Thermal magnetization of the spin-½ transverse-field Ising ferromagnet on the PtS net at T = 8

The infinite PtS net has sites A, B, C and D in each cell (x,y,z). The bonds are A–B, A–B(−1,0,0), A–D(0,0,−1), A–D(−1,0,−1), B–C, B–C(0,−1,0), C–D, C–D(0,1,0) and their translates, where a bare letter means cell 0. Each site has Pauli matrices X, Y, Z, and H is the sum of −XᵢXⱼ over bonds and −2 Zᵢ over sites. Bound ⟨Z₁⟩, where spin 1 is on A, in any equilibrium state at temperature T = 8 that has all of H's symmetries.

Bounds are rounded outwards (lower ones down, upper ones up), unless marked "about". Gaps come from the printed numbers.

In equilibrium no local operator a can lower the free energy, which gives the energy–entropy balance ⟨a†[H,a]⟩/T ≥ ⟨a†a⟩ ln(⟨a†a⟩/⟨aa†⟩). The right side is convex, and so at least its tangent (1 + t)⟨a†a⟩ − c⟨aa†⟩ whenever c ≥ eᵗ.

Number the nearby sites 2 = B, 3 = B(−1,0,0), 4 = D(0,0,−1), 5 = D(−1,0,−1), 6 = A(1,0,0), 7 = C, 8 = C(0,−1,0). Then [H, X₁] = −4iY₁ and [H, Z₁] = 2iY₁X₂ + 2iY₁X₃ + 2iY₁X₄ + 2iY₁X₅, and so on. Symmetry, with complex conjugation, reduces the averages needed below to m₁ = ⟨Z₁⟩, m₂ = ⟨X₁X₂⟩, m₃ = ⟨Z₂⟩, m₄ = ⟨X₁X₆⟩ and m₅ = ⟨X₁X₇⟩. Each inequality is scaled to whole numbers.

For a lower bound:
a = X₁ + iY₁ has ⟨a†a⟩ = 2 − 2m₁, ⟨aa†⟩ = 2 + 2m₁ and ⟨a†[H,a]⟩ = −8 + 8m₁ + 8m₂, and with t = −1/8, c = 23/26 gives −51 + 235m₁ + 52m₂ ≥ 0.
a = Z₂ + iX₁Y₂ has ⟨a†a⟩ = 2 + 2m₂, ⟨aa†⟩ = 2 − 2m₂ and ⟨a†[H,a]⟩ = 4 + 4m₁ + 16m₂ + 4m₃ + 4m₄ + 8m₅, and with t = 1, c = 11/4 gives 4 + m₁ − 15m₂ + m₃ + m₄ + 2m₅ ≥ 0.
Added with weights 2, 7, these make −74 + 477m₁ − m₂ + 7m₃ + 7m₄ + 14m₅ ≥ 0. As no m exceeds 1 in size, m₁ ≥ 5/53, about 0.094.

For an upper bound:
a = X₁ − iY₁ has ⟨a†a⟩ = 2 + 2m₁, ⟨aa†⟩ = 2 − 2m₁ and ⟨a†[H,a]⟩ = 8 + 8m₁ + 8m₂, and with t = 1, c = 11/4 gives 5 − 17m₁ + 2m₂ ≥ 0.
As no m exceeds 1 in size, m₁ ≤ 7/17, about 0.412.

Imposing this for every a on k connected sites, at 12 equally spaced t up to ±0.6875, with stationarity and positive density matrices on k + 1 sites, is a semidefinite program. Gaps are relative to the last interval's midpoint, 0.237.
k | shapes of k sites | unknown averages | m₁ ≥ | m₁ ≤ | gap | time
1 | 2 | 5 | 0.126 | 0.361 | 99.2% | 0.1 s
2 | 1 | 45 | 0.192 | 0.275 | 35% | 0.2 s
3 | 5 | 285 | 0.209 | 0.264 | 23% | 7 s

At k = 3, the range is [−1.000, 1.000] without the balance inequalities, [0.209, 0.510] with only the negative t, [0.175, 0.264] with only the positive t, and [0.208, 0.265] with four t up to ±0.5625. Leaving out stationarity gives [0.204, 0.267]. At other temperatures, with the t spaced to suit, it is [0.060, 0.064] at T = 32, [0.116, 0.130] at T = 16, [0.318, 0.499] at T = 4 and [0.409, 0.779] at T = 2.